Frustrating spins 1/2 on a 12-site fragment of the triangular lattice

All 12 sites have spin s = 1/2. H = Σ J Sᵢ·Sⱼ over 19 bonds:
J = 1 on 1–2, 1–4, 2–5, 3–4, 3–7, 4–5, 6–7, 7–8, 8–9, 9–10, 9–11, 10–12, 11–12
J = x on 1–5, 3–6, 4–7, 6–8, 7–9, 10–11
As x rises from 0, bound the first point x* at which the ground state's total spin changes.

Bounds are rounded outwards (lower ones down, upper ones up), and the intercepts and slopes of the states' lines are rounded up. Percentages come from the printed bounds.

Write H = A + xB. For x ≤ 0, Lieb–Mattis applies to the sublattices {1,3,5,6,8,10,11} and {2,4,7,9,12}, of spins 7×1/2 = 7/2 and 5×1/2 = 5/2, so S = 1. Let E be the lowest energy with S = 1, and F that of the other 6 sectors. Certified diagonalization (<0.1 s) gives, at x = 0:
S | multiplets | energy ≥ | slope ⟨B⟩ ≤
0 | 132 | −5.258 | 0.812
1 | 297 | −5.555 | 1.181
2 | 275 | −4.443 | 1.235
3 | 154 | −3.248 | 1.151
4 | 54 | −1.370 | 1.253
The 2 sectors left out have energy ≥ 0.883.

Split B into solvable pieces, with S(…) summing spins:
  S₆·S(3,8) ≥ −(1/2)×(1 + 1) = −1
  S₇·S(4,9) ≥ −(1/2)×(1 + 1) = −1
  S₁·S₅ ≥ −(1/2)×(1/2 + 1) = −0.75; likewise S₁₀·S₁₁
So B ≥ −1 − 1 − 2×0.75 = −3.5. By Weyl, F ≥ −5.258 − 3.5x while E's state at x = 0 gives E ≤ −5.554 + 1.181x, so x* ≥ 0.296/4.681 ≥ 0.0632.

E and F are concave, so they lie above their chords and below their states' lines ⟨A⟩ + x⟨B⟩. The spin holds while one of E's lines is under F's chords, and has changed once one of F's lines is under E's chords. A coarse scan first finds the spin changed at x = 0.5, so start there.
x = 0.5: E ≥ −5.015 with line −5.469 + 0.91x, and F ≥ −5.133 (S = 0) with line −4.978 − 0.308x.
  −5.469 + 0.91x minus F's chord is −0.211 at 0 and 0.119 at 0.5, so x* ≥ 0.5×0.211/0.33 ≥ 0.319.
  −4.978 − 0.308x minus E's chord is 0.577 at 0 and −0.117 at 0.5, so x* ≤ 0.5×0.577/0.694 ≤ 0.416.
x = 0.35: E ≥ −5.163 with line −5.527 + 1.043x, and F ≥ −5.094 (S = 0) with line −5.018 − 0.213x.
  [0, 0.35] is safe: at worst, at 0.35, −5.161 < −5.094.
  −5.527 + 1.043x minus F's chord is −0.06795 at 0.35 and 0.1275 at 0.5, so x* ≥ 0.35 + 0.15×0.06795/0.19545 ≥ 0.4021.
  −5.018 − 0.213x minus E's chord is 0.07045 at 0.35 and −0.1095 at 0.5, so x* ≤ 0.35 + 0.15×0.07045/0.17995 ≤ 0.4088.
x = 0.412: E ≥ −5.0989 with line −5.5106 + 0.9993x, and F ≥ −5.1081 (S = 0) with line −5.0031 − 0.2546x.
  −5.5106 + 0.9993x minus F's chord is −0.066845 at 0.35 and 0.0092116 at 0.412, so x* ≥ 0.35 + 0.062×0.066845/0.0760566 ≥ 0.4044.
  −5.0031 − 0.2546x minus E's chord is 0.07079 at 0.35 and −0.0090952 at 0.412, so x* ≤ 0.35 + 0.062×0.07079/0.0798852 ≤ 0.4050.

So 0.4044 ≤ x* ≤ 0.4050. The width is 0.15% of the lower end, and Weyl's bound reached 16% of that end. To first order in x, S = 0 would cross at (−5.258 + 5.555)/(1.181 − 0.812) ≈ 0.805. Classical spins start to cant near 0.276. Further diagonalization finds a ground state with S = 0 at x = 0.406, 0.5 and 1; S = 0 or 1 (tied to rounding) at x = 1.5, 2, 3, 5 and 10.